Six strictly correlated electrons in a row of three model atoms

On a continuous line, the density ρ is a sum of normalized peaks, with weights 1 for exp(−|x|), 3 for exp(−2|x − 6|) and 2 for exp(−1.5|x − 8|). Pairs at distance d repel with w = 1/(d + 1). V is the least mean repulsion of any plan, a joint distribution of the six positions with density ρ.

Bounds on the repulsion are rounded outwards (lower ones down, upper ones up). Gaps come from the printed numbers.

Let N(x) be the mean number to the left of x. For falling, convex w, Seidl's plan is optimal (Colombo, De Pascale and Di Marino): draw t uniformly from (0, 1), and put the electrons where N(x) = t, t + 1, t + 2, t + 3, t + 4 and t + 5. It keeps the count in every interval as steady as whole numbers allow. Here the electrons' territories meet at x = 3.60, 5.78, 6.17, 6.97 and 8.02.

To bound its energy, cut t into K equal slices. Since w is convex, a pair's mean repulsion in a slice is at least w at its mean distance (Jensen), and at most the chord of w there, drawn across all distances that the positions' ranges allow (w at the least, if they are unbounded). For K = 5, with the chords from unrounded positions:
t | ranges of the positions | mean positions | repulsion ≥ | ≤
0 to 0.2 | −∞ to −0.92, 3.60 to 4.97, 5.78 to 5.87, 6.17 to 6.27, 6.97 to 7.25, 8.02 to 8.17 | −1.92, 4.54, 5.83, 6.22, 7.11, 8.09 | 4.705 | 4.898
0.2 to 0.4 | −0.92 to −0.22, 4.97 to 5.32, 5.87 to 5.95, 6.27 to 6.39, 7.25 to 7.50, 8.17 to 8.36 | −0.530, 5.166, 5.911, 6.328, 7.379, 8.256 | 4.988 | 5.027
0.4 to 0.6 | −0.22 to 0.22, 5.32 to 5.52, 5.95 to 6.02, 6.39 to 6.54, 7.50 to 7.71, 8.36 to 8.62 | 0.000, 5.428, 5.984, 6.461, 7.611, 8.481 | 5.024 | 5.056
0.6 to 0.8 | 0.22 to 0.92, 5.52 to 5.67, 6.02 to 6.09, 6.54 to 6.73, 7.71 to 7.88, 8.62 to 9.08 | 0.530, 5.599, 6.052, 6.630, 7.799, 8.828 | 4.946 | 4.983
0.8 to 1 | 0.92 to 3.60, 5.67 to 5.78, 6.09 to 6.17, 6.73 to 6.97, 7.88 to 8.02, 9.08 to ∞ | 1.813, 5.726, 6.129, 6.848, 7.951, 9.748 | 4.744 | 5.120

Averaging over the slices, with the last upper bound standing for V in gap/V:
K | V ≥ | V ≤ | gap/V | time
1 | 4.81 | 7.73 | 60% | 0.01 s
2 | 4.85 | 5.44 | 12% | 0.02 s
5 | 4.8814 | 5.0168 | 2.8% | 0.04 s
20 | 4.8930 | 4.9093 | 0.33% | 0.2 s
100 | 4.89468 | 4.89635 | 0.034% | 0.7 s
500 | 4.894823 | 4.895039 | 0.0044% | 4 s

The dual certificate is the Kantorovich potential u, whose slope at x is the leftward force from the other electrons when one is at x. With u(−∞) = 0, uncertified and from unrounded positions:
x | ρ | N(x) | the others | u′ | u
−3 | 0.025 | 0.025 | 4.1, 5.8, 6.2, 7.0, 8.0 | 0.05 | 0.50
−2 | 0.068 | 0.068 | 4.5, 5.8, 6.2, 7.1, 8.1 | 0.06 | 0.56
−1 | 0.18 | 0.184 | 4.9, 5.9, 6.3, 7.2, 8.2 | 0.07 | 0.63
0 | 0.50 | 0.500 | 5.4, 6.0, 6.5, 7.6, 8.5 | 0.09 | 0.71
1 | 0.18 | 0.816 | 5.7, 6.1, 6.7, 7.9, 9.1 | 0.11 | 0.80
2 | 0.069 | 0.933 | 5.7, 6.1, 6.9, 8.0, 9.8 | 0.14 | 0.93
3 | 0.033 | 0.979 | 5.8, 6.2, 6.9, 8.0, 10.6 | 0.21 | 1.10
4 | 0.068 | 1.021 | −3.2, 5.8, 6.2, 7.0, 8.0 | 0.31 | 1.36
5 | 0.43 | 1.211 | −0.9, 5.9, 6.3, 7.3, 8.2 | 0.61 | 1.80
6 | 3.1 | 2.549 | 0.1, 5.5, 6.5, 7.7, 8.5 | 0.21 | 2.49
7 | 0.74 | 4.020 | −3.2, 4.0, 5.8, 6.2, 8.0 | −0.33 | 2.22
8 | 1.6 | 4.972 | 2.8, 5.8, 6.2, 6.9, 10.4 | −0.39 | 1.97
9 | 0.34 | 5.773 | 0.8, 5.7, 6.1, 6.7, 7.9 | −0.44 | 1.45
10 | 0.076 | 5.950 | 2.3, 5.8, 6.1, 6.9, 8.0 | −0.26 | 1.11
11 | 0.017 | 5.989 | 3.3, 5.8, 6.2, 7.0, 8.0 | −0.17 | 0.90

Moving the peaks, with their shapes fixed (K = 200):
centres | V ≥ | V ≤
0, 3, 4 | 6.24025 | 6.24116
0, 4.5, 6 | 5.46574 | 5.46651
0, 9, 12 | 4.14381 | 4.14445
0, 12, 16 | 3.69603 | 3.69672